The third electron miniband of a nonpolar ZnO/MgZnO superlattice with six layers in 11.7 nm

At zero in-plane momentum, an electron's envelope u(z) has H = −(d/dz) p (d/dz) + V, with p = (38.1/m) meV nm² for a relative mass m. These model layers repeat without end:

layer | material | d (nm) | V (meV) | m
1 | Mg0.3Zn0.7O | 0.8 | 420 | 0.3
2 | ZnO | 3.5 | 0 | 0.24
3 | Mg0.3Zn0.7O | 1.2 | 420 | 0.3
4 | ZnO | 2.5 | 0 | 0.24
5 | Mg0.3Zn0.7O | 1.2 | 420 | 0.3
6 | Mg0.1Zn0.9O | 2.5 | 140 | 0.26

Enclose miniband 3 for all Bloch vectors, in meV.

All bounds are rounded outwards (lower ones down, upper ones up). Widths, gaps and percentages come from the printed bounds.

A free (Neumann) cut lets u jump, so it can only lower the levels. A hard (Dirichlet) one forces u = 0, and can only raise them. Neither leaves any dependence on the Bloch vector. Cutting all six interfaces leaves boxes with levels V + p(jπ/d)², from j = 0 if free and j = 1 if hard. Here p ≈ 127.0, 158.75, 127.0, 158.75, 127.0, 146.54 and pπ²/d² ≈ 1958, 127.9, 870.4, 250.7, 870.4, 231.4. Rounded outwards, the free levels start 0, 0, 127, 140 and the hard ones 128, 251, 372, 512.

Cutting through the middles of layers 1, 3 and 5 leaves three wells.

between layers | lowest free levels ≥ | lowest hard levels ≤
1 and 3 | 52.7, 212.8 | 78.4, 314.3
3 and 5 | 86.3, 326.7 | 121.5, 487.2
5 and 1 | 199.0, 392.4 | 260.5, 622.8

Sorted, these put miniband 3 in [199.0, 260.5] and miniband 4 above 212.8, which doesn't separate them.

Each level is certified by a count. A layer's solution with end values u and w gives ⟨H − E⟩ = a(u² + w²) − 2buw, where q = √(|E − V|/p), a = pq cot qd and b = pq/sin qd (hyperbolic if E < V). Adding these forms gives an exact Schur complement, a cyclic matrix in which neighbouring interfaces couple by −b (the last by +b if u is antiperiodic). So the levels below E number Σ ⌊qd/π⌋, over layers with E > V, plus that matrix's negative pivots (Wittrick–Williams).

By Floquet theory the bottom of miniband 3 is the third periodic level. At E = 212.8, with p and q unrounded in the later columns:

layer | E − V | q | qd | a | b
1 | −207.2 | 1.2773 | 1.022 | 210.503 | 134.154
2 | 212.8 | 1.1578 | 4.052 | 142.686 | −232.683
3 | −207.2 | 1.2773 | 1.533 | 178.085 | 73.484
4 | 212.8 | 1.1578 | 2.894 | −728.551 | 751.378
5 | −207.2 | 1.2773 | 1.533 | 178.085 | 73.484
6 | 72.8 | 0.7048 | 1.762 | −20.003 | 105.205

From the interface before layer 1, the diagonal is 190.500, 353.189, 320.771, −550.466, −550.466, 158.082 and the corner entry −105.205. These rounded entries have pivots 191, 259, 112, −599, 392, 0.014, of the same signs as the exact ones, so the count is 1 + 1 = 2 and the bottom is above 212.8.

The top of miniband 3 is the third antiperiodic level. At E = 217.4:

layer | E − V | q | qd | a | b
1 | −202.6 | 1.2630 | 1.010 | 209.424 | 134.641
2 | 217.4 | 1.1702 | 4.096 | 131.666 | −227.702
3 | −202.6 | 1.2630 | 1.516 | 176.671 | 74.044
4 | 217.4 | 1.1702 | 2.926 | −846.625 | 866.768
5 | −202.6 | 1.2630 | 1.516 | 176.671 | 74.044
6 | 77.4 | 0.7268 | 1.817 | −26.754 | 109.808

From the interface before layer 1, the diagonal is 182.670, 341.090, 308.337, −669.954, −669.954, 149.917 and the corner entry 109.808. These rounded entries have pivots 183, 242, 94.0, −728, 362, −0.047, of the same signs as the exact ones, so the count is 1 + 2 = 3 and the top is below 217.4.

Bisecting on the same count gives the levels for each choice of cut:

cut at | bottom ≥ | top ≤ | excess over the last row's width | time
every interface | 127 | 372 | 5226% | –
every barrier | 199.0 | 260.5 | 1237% | 0.4 s
middle of layer 1 only | 207.5 | 243.7 | 687% | 91 ms on average
middle of layer 2 only | 104 | 252 | 3117% | –
middle of layer 3 only | 209.78 | 218.91 | 98% | –
middle of layer 4 only | 103 | 261 | 3335% | –
middle of layer 5 only | 207.2 | 221.3 | 207% | –
middle of layer 6 only | 208.6 | 247.6 | 748% | –
no cut | 212.80 | 217.40 | – | 0.1 s

The free cut in layer 5 loses about 5.6 at the bottom. Adding γu² just after it and subtracting γu² just before it changes nothing in the uncut crystal, but makes the bound 211.31 at γ = 64, 212.79 at γ = 130 and 155.98 at γ = 250 meV nm. These γ are chosen from the uncut crystal's edge state, as about half, once and twice its p(du/dz)/u ≈ 127 there.

With no cut, the bottom is also at most 212.81 and the top at least 217.39, so the width lies in [4.58, 4.60]. Miniband 2 ends in [102.70, 102.71], so the gap below lies in [110.09, 110.11]. Miniband 4 starts in [260.61, 260.62], so the gap above lies in [43.21, 43.23].